Charge transfer with three strictly correlated electrons on 6 sites of a simple cubic lattice

A finite lattice model has three electrons, at most two per site. The sites are A (0,0,0), B (0,1,0), C (0,1,1), D (3,0,0), E (2,1,0), F (3,1,0). The Coulomb pair energy 60/r is rounded to w = 60, 42, 30, 27, 20, 19, 18 at squared distances r² = 1, 2, 4, 5, 9, 10, 11. A pair on one site has w = 90. For 0 ≤ x ≤ 1 the mean occupations are ρ = A 0.3, B 0.3, C 1.6 − x, D 0.4, E x, F 0.4. A plan is a mixture of configurations (lists of occupied sites) with these means, and V(x) is the least mean repulsion of any plan.

The pair energies are
   A  B  C  D  E  F
A 90 60 42 20 27 19
B    90 60 19 30 20
C       90 18 27 19
D          90 42 60
E             90 60
F                90

Lower bounds. For a potential u on the sites, let c be the least of repulsion minus summed u over the 50 configurations. Averaging over a plan gives V(x) ≥ c + Σ u_i ρ_i(x), a line of slope u_E − u_C. Each u below is optimal at the stated x, and a configuration that attains c is in brackets.
1. At x = 0, u = (48, 67, 96, 0, 18, 2) has c = 174 − 240 = −66 (ACC) and Σuρ = 188.9 − 78x, so V ≥ 122.9 − 78x.
2. At x = 1, u = (9, 13, 9, 0, 35, 19) has c = 96 − 53 = 43 (ACE) and Σuρ = 28.6 + 26x, so V ≥ 71.6 + 26x.
3. Lines 1 and 2 cross at x ≈ 0.49, where u = (9, 28, 57, 0, 18, 2) has c = 96 − 84 = 12 (ACE) and Σuρ = 103.1 − 39x, so V ≥ 115.1 − 39x.
4. Lines 2 and 3 cross at x ≈ 0.67, where u = (9, 28, 24, 0, 35, 19) has c = 96 − 68 = 28 (ACE) and Σuρ = 57.1 + 11x, so V ≥ 85.1 + 11x.

Upper bounds. At both ends, and wherever the highest line changes, a plan attains it:
x = 0: 0.3 BCD + 0.3 CCF + 0.2 ACC + 0.1 ACF + 0.1 CCD costs 0.3·97 + 0.3·128 + 0.2·174 + 0.1·80 + 0.1·126 = 122.9.
Lines 1 and 3, x = 7.8/39 = 0.2: 0.3 BCD + 0.3 CCF + 0.2 ACE + 0.1 ACF + 0.1 CCD costs 0.3·97 + 0.3·128 + 0.2·96 + 0.1·80 + 0.1·126 = 107.3.
Lines 3 and 4, x = 30/50 = 0.6: 0.4 CDE + 0.3 BCF + 0.2 ACE + 0.1 ACF costs 0.4·87 + 0.3·99 + 0.2·96 + 0.1·80 = 91.7.
Lines 4 and 2, x = 13.5/15 = 0.9: 0.3 BDE + 0.3 CEF + 0.2 ACE + 0.1 ACF + 0.1 CDE costs 0.3·91 + 0.3·106 + 0.2·96 + 0.1·80 + 0.1·87 = 95.
x = 1: 0.3 BDE + 0.3 CEF + 0.2 ACE + 0.1 AEF + 0.1 CDE costs 0.3·91 + 0.3·106 + 0.2·96 + 0.1·106 + 0.1·87 = 97.6.
Mixing neighbouring plans attains it in between, so V is exact throughout. Its greatest sag below its end-to-end chord is 16.02, and relative to that the largest gap was 71% with 2 lines and 22% with 3.

At a kink two potentials are optimal, so their difference stops a combination of counts n from fluctuating:
x | slope | in every optimal plan
0.2 | −78 → −39 | n(DEF) = 1
0.6 | −39 → 11 | 17n(EF) − 33n(C) = −16
0.9 | 11 → 26 | n(BC) = 1
For any bias b between −39 and 11, V(x) − bx is least at x = 0.6.